Ground-state bootstrap of two coupled Kerr oscillators with two-photon driving

Bosonic modes a and b have, with no cut-off on the number of quanta,
  H = a†²a² − a†a + 3(a†² + a²) + b†²b² − b†b + 3(b†² + b²) + 0.25(a†b†a + a†ab).
Bound its lowest eigenvalue E₀ on both sides.

Bounds, including derived ones, are rounded outwards (lower ones down, upper ones up). Widths and growth factors come from the printed numbers, and keep two significant digits.

Means are taken in a ground state, averaged over a → −a and complex conjugation, so they are real. The equations of motion are
  [a, H] = 2a†a² + 0.25b†a + 0.25ab + 6a† − a
  [b, H] = 2b†b² + 0.25a†a + 6b† − b
Stationarity, ⟨[O, H]⟩ = 0, gives
  O = b: 2⟨b†b²⟩ + 0.25⟨a†a⟩ + 5⟨b⟩ = 0
  O = a²: 4⟨a†a³⟩ + 0.5⟨a²b⟩ + 0.5⟨b†a²⟩ + 12⟨a†a⟩ + 6 = 0
  O = b²: 4⟨b†b³⟩ + 0.5⟨a†ab⟩ + 12⟨b†b⟩ + 6 = 0
  O = a†ab: 2⟨a†b†ab²⟩ + 0.25⟨a†²a²⟩ − 6⟨a²b⟩ + 6⟨b†a²⟩ + 5⟨a†ab⟩ + 0.25⟨a†a⟩ = 0
No operator lowers the ground energy, so ⟨O†[H, O]⟩ ≥ 0:
  O = a: −2⟨a†²a²⟩ − 0.5⟨a†ab⟩ − 6⟨a²⟩ + ⟨a†a⟩ ≥ 0
  O = a†: 2⟨a†²a²⟩ + 0.5⟨a†ab⟩ + 6⟨a²⟩ + 3⟨a†a⟩ + 0.5⟨b⟩ − 1 ≥ 0
  O = b: −2⟨b†²b²⟩ − 0.25⟨a†ab⟩ − 6⟨b²⟩ + ⟨b†b⟩ ≥ 0
  O = b†: 2⟨b†²b²⟩ + 0.25⟨a†ab⟩ + 6⟨b²⟩ + 3⟨b†b⟩ − 1 ≥ 0
  O = a†a: −12⟨a²⟩ ≥ 0
  O = a†b: 2⟨a†²b†a²b⟩ − 2⟨a†b†²ab²⟩ − 0.25⟨a†²a²b⟩ + 0.5⟨a†b†ab²⟩ + 6⟨b†a²b⟩ − 6⟨a†ab²⟩ + 4⟨a†b†ab⟩ − 2⟨b†²b²⟩ − 0.5⟨a†ab⟩ + 0.5⟨b†b²⟩ − 6⟨b²⟩ ≥ 0

For a short certificate, H equals −25.5 + v†Gv, where the positive pivots of G's Gaussian elimination show that it is a sum of squares:
  v = (b², a², b†b, a†a, b†², b, b†, 1), G = [0.73727, 0, −0.08739, −0.0005, 0, 0.1611, 0.02953, 2.891; 0, 0.8468, 0, 0, 0, 0, 0, 3; −0.08739, 0, 0.2269, 0, 0.08739, −0.09342, −0.04959, −0.8324; −0.0005, 0, 0, 0.1532, 0.0005, 0.1332, 0.1168, −0.5766; 0, 0, 0.08739, 0.0005, 0.03583, −0.02953, −0.01809, −0.1975; 0.1611, 0, −0.09342, 0.1332, −0.02953, 0.18668, 0.13172, 0.3019; 0.02953, 0, −0.04959, 0.1168, −0.01809, 0.13172, 0.1079, −0.21613; 2.891, 3, −0.8324, −0.5766, −0.1975, 0.3019, −0.21613, 25.32044], pivots ≈ 0.74, 0.85, 0.22, 0.15, 5.6×10⁻⁴, 0.010, 0.0017, 0.084
So E₀ ≥ −25.5.

By themselves, squares O†O with O above degree 2 add nothing, since their leading terms can't cancel. They count in the rows that impose both ⟨O†O⟩ ≥ 0 and ⟨O†[H, O]⟩ ≥ 0. The table has the least and greatest ⟨H⟩ that the constraints allow, for all O up to a degree, from exactly checked semidefinite duals. The width between them is relative to 0.0683, the best upper bound's gain over the best coherent state, whose energy is about −24.5641.

constraints | free moments | lower | upper | width | seconds
squares only | 21 | −24.8929 | none | — | 0.04
both, degree 2 | 30 | −24.8929 | −10.9398 | 200 | 0.08
both, degree 3 | 67 | −24.7806 | −24.4524 | 4.8 | 0.4
both, degree 4 | 124 | −24.6335 | −24.6226 | 0.16 | 4
both, degree 5 | 205 | −24.63239709 | −24.6264 | 0.088 | 39

A trial state with 30 oscillator states a mode gives E₀ ≤ −24.63239662. With constraints left out at degree 4, each bound's distance from the opposite end of the best interval, [−24.63239709, −24.63239662], grows by the factor in brackets:

restriction | lower | upper
O above degree 2 only annihilates | −24.8433 (×190) | −24.3889 (×25)
O above degree 2 has at most one creation operator | −24.6661 (×31) | −24.5776 (×5.6)
no O above degree 2 mixes modes | −24.6428 (×9.4) | −24.5988 (×3.4)
⟨O†[H, O]⟩ ≥ 0 only to degree 3, stationarity kept | −24.6348 (×2.2) | −24.6194 (×1.3)
⟨O†O⟩ only to degree 3 | −24.6749 (×39) | −24.5878 (×4.6)

With ⟨H⟩ at most the trial state's energy, the constraints bound other means, beside uncertified values.

mean of | certified at degree 4 | an optimum with squares only
a†a | [3.5618, 3.5639] | 3.61
b†b | [3.5378, 3.5400] | 3.60
a†²a² | [12.369, 12.384] | 12.39
a†² + a² | [−7.0299, −7.0258] | −7.03
a†b†ab | [12.6007, 12.6097] | 12.86

The best coherent state, rounded to a = 1.9i and b = −0.1 + 1.9i, gives E₀ ≤ −24.5340. The ratio ⟨a†²a²⟩/⟨a†a⟩² is in [0.9738, 0.9762], so the number distribution is narrower than Poisson's.